The quantum defect of the 1s np series around a charge 6 with an inner particle of mass 2 and charge −1

In atomic units and in the continuum, with a fixed centre, H = p₁²/4 + p₂²/2 − 6/r₁ − 6/r₂ + 1/r₁₂. Write its levels with L = 1 and odd parity as −36 + εₙ, for n = 2, 3, …, and bound εₙ.

Final and intermediate bounds are rounded outwards (lower ones down, upper ones up), with their coefficients rounded in the safe direction. Gaps come from the printed bounds.

1. Projection. Let P put particle 1 in e^(−12r), at −36. States orthogonal to P lie above −9 − 18 = −27 even without repulsion. As ⟨r₁²⟩ = 1/48 ≤ 0.145², Pr₁₂P ≤ √(r² + 0.145²)P, with r = r₂. By Cauchy–Schwarz 1/r₁₂ ≥ P(Pr₁₂P)⁻¹P, so the εₙ lie above the p levels of V = −6/r + 1/√(r² + 0.145²).

2. Tangents. With y = r/0.145, the repulsion is 0.145f(y)/r², where f = y²/√(1 + y²). Its slope y(y² + 2)/(1 + y²)^(3/2) rises until y = √2 and then stays above 1, so f lies above its tangents of slope at most 1, whose coefficients are rounded down here. Each gives a Coulomb potential with a 1/r² term, which is solved by lowering ℓ and n by some δ. The rows include the best of six tangents tried.
At y = 8/15, the line 0.836y − 0.196 gives V ≥ −5.164/r − 0.0285/r², δ = 1.5 − √(1.5² − 0.057) ≤ 0.0192 and ε₂ ≥ −5.164²/(2·1.9808²) ≥ −3.3983.
At y = 3/4, the line 0.984y − 0.288 gives V ≥ −5.016/r − 0.0418/r², δ = 1.5 − √(1.5² − 0.0836) ≤ 0.0282 and ε₂ ≥ −5.016²/(2·1.9718²) ≥ −3.2357.
At y² = (√5 − 1)/2, the line y − 0.301 gives V ≥ −5/r − 0.0437/r², δ = 1.5 − √(1.5² − 0.0874) ≤ 0.0295 and ε₂ ≥ −5²/(2·1.9705²) ≥ −3.2193.

3. Trial states. The cloud of e^(−12r) has the potential 1/r − (12 + 1/r)e^(−24r) < 1/r. So outer orbitals of charge 5 give εₙ ≤ −25/(2n²), by min–max. For re^(−5r/2) the exponential term takes off a further (5/29)⁵·(12 + 29/4) ≥ 0.0029, so ε₂ ≤ −25/8 − 0.0029 = −3.1279.

Result: −3.2193 ≤ ε₂ ≤ −3.1279. Relative to the fully screened binding energy, 25/8, the gaps are 8.7% (slope 0.836), 3.4% (slope 0.984) and 2.9% (slope 1). Higher up, with the best of these lines each time:
−1.417 ≤ −5²/(2·2.9705²) ≤ ε₃ ≤ −25/18 ≤ −1.388
−0.793 ≤ −5²/(2·3.9705²) ≤ ε₄ ≤ −25/32 ≤ −0.781
−0.3507 ≤ −5²/(2·5.9705²) ≤ ε₆ ≤ −25/72 ≤ −0.3472
−0.031343 ≤ −5²/(2·19.9705²) ≤ ε₂₀ ≤ −1/32 = −0.03125
Every member's quantum defect lies between 0 and 0.0295.

Second case. With a fixed centre, H = p₁²/4 + p₂²/2 − 8/r₁ − 8/r₂ + 1/r₁₂. Write its levels with L = 1 and odd parity as −64 + εₙ, for n = 2, 3, …, and bound εₙ.

1. Projection. Let P put particle 1 in e^(−16r), at −64. States orthogonal to P lie above −16 − 32 = −48 even without repulsion. As ⟨r₁²⟩ = 3/256 ≤ 0.109², Pr₁₂P ≤ √(r² + 0.109²)P, with r = r₂. By Cauchy–Schwarz 1/r₁₂ ≥ P(Pr₁₂P)⁻¹P, so the εₙ lie above the p levels of V = −8/r + 1/√(r² + 0.109²).

2. Tangents. With y = r/0.109, the repulsion is 0.109f(y)/r², where f = y²/√(1 + y²).
At y = 8/15, the line 0.836y − 0.196 gives V ≥ −7.164/r − 0.0214/r², δ = 1.5 − √(1.5² − 0.0428) ≤ 0.0144 and ε₂ ≥ −7.164²/(2·1.9856²) ≥ −6.509.
At y = 3/4, the line 0.984y − 0.288 gives V ≥ −7.016/r − 0.0314/r², δ = 1.5 − √(1.5² − 0.0628) ≤ 0.0211 and ε₂ ≥ −7.016²/(2·1.9789²) ≥ −6.285.
At y² = (√5 − 1)/2, the line y − 0.301 gives V ≥ −7/r − 0.0329/r², δ = 1.5 − √(1.5² − 0.0658) ≤ 0.0221 and ε₂ ≥ −7²/(2·1.9779²) ≥ −6.263.

3. Trial states. The cloud of e^(−16r) has the potential 1/r − (16 + 1/r)e^(−32r) < 1/r. So outer orbitals of charge 7 give εₙ ≤ −49/(2n²), by min–max. For re^(−7r/2) the exponential term takes off a further (7/39)⁵·(16 + 39/4) ≥ 0.0047, so ε₂ ≤ −49/8 − 0.0047 ≤ −6.129.

Result: −6.263 ≤ ε₂ ≤ −6.129. Relative to the fully screened binding energy, 49/8, the gaps are 6.2% (slope 0.836), 2.5% (slope 0.984) and 2.2% (slope 1). Higher up, with the best of these lines each time:
−2.763 ≤ −7²/(2·2.9779²) ≤ ε₃ ≤ −49/18 ≤ −2.722
−1.549 ≤ −7²/(2·3.9779²) ≤ ε₄ ≤ −49/32 ≤ −1.531
−0.6856 ≤ −7²/(2·5.9779²) ≤ ε₆ ≤ −49/72 ≤ −0.6805
−0.06139 ≤ −7²/(2·19.9779²) ≤ ε₂₀ ≤ −49/800 = −0.06125
Every member's quantum defect lies between 0 and 0.0221.

Third case. With a fixed centre, H = p₁²/4 + p₂²/2 − 12/r₁ − 12/r₂ + 1/r₁₂. Write its levels with L = 1 and odd parity as −144 + εₙ, for n = 2, 3, …, and bound εₙ.

1. Projection. Let P put particle 1 in e^(−24r), at −144. States orthogonal to P lie above −36 − 72 = −108 even without repulsion. As ⟨r₁²⟩ = 1/192 ≤ 0.0722², Pr₁₂P ≤ √(r² + 0.0722²)P, with r = r₂. By Cauchy–Schwarz 1/r₁₂ ≥ P(Pr₁₂P)⁻¹P, so the εₙ lie above the p levels of V = −12/r + 1/√(r² + 0.0722²).

2. Tangents. With y = r/0.0722, the repulsion is 0.0722f(y)/r², where f = y²/√(1 + y²).
At y = 8/15, the line 0.836y − 0.196 gives V ≥ −11.164/r − 0.0142/r², δ = 1.5 − √(1.5² − 0.0284) ≤ 0.00950 and ε₂ ≥ −11.164²/(2·1.9905²) ≥ −15.729.
At y = 3/4, the line 0.984y − 0.288 gives V ≥ −11.016/r − 0.0208/r², δ = 1.5 − √(1.5² − 0.0416) ≤ 0.0140 and ε₂ ≥ −11.016²/(2·1.986²) ≥ −15.384.
At y² = (√5 − 1)/2, the line y − 0.301 gives V ≥ −11/r − 0.0218/r², δ = 1.5 − √(1.5² − 0.0436) ≤ 0.0147 and ε₂ ≥ −11²/(2·1.9853²) ≥ −15.350.

3. Trial states. The cloud of e^(−24r) has the potential 1/r − (24 + 1/r)e^(−48r) < 1/r. So outer orbitals of charge 11 give εₙ ≤ −121/(2n²), by min–max. For re^(−11r/2) the exponential term takes off a further (11/59)⁵·(24 + 59/4) ≥ 0.0087, so ε₂ ≤ −121/8 − 0.0087 ≤ −15.133.

Result: −15.350 ≤ ε₂ ≤ −15.133. Relative to the fully screened binding energy, 121/8, the gaps are 3.9% (slope 0.836), 1.7% (slope 0.984) and 1.4% (slope 1). Higher up, with the best of these lines each time:
−6.789 ≤ −11²/(2·2.9853²) ≤ ε₃ ≤ −121/18 ≤ −6.722
−3.810 ≤ −11²/(2·3.9853²) ≤ ε₄ ≤ −121/32 ≤ −3.781
−1.6889 ≤ −11²/(2·5.9853²) ≤ ε₆ ≤ −121/72 ≤ −1.6805
−0.15148 ≤ −11²/(2·19.9853²) ≤ ε₂₀ ≤ −121/800 = −0.15125
Every member's quantum defect lies between 0 and 0.0147.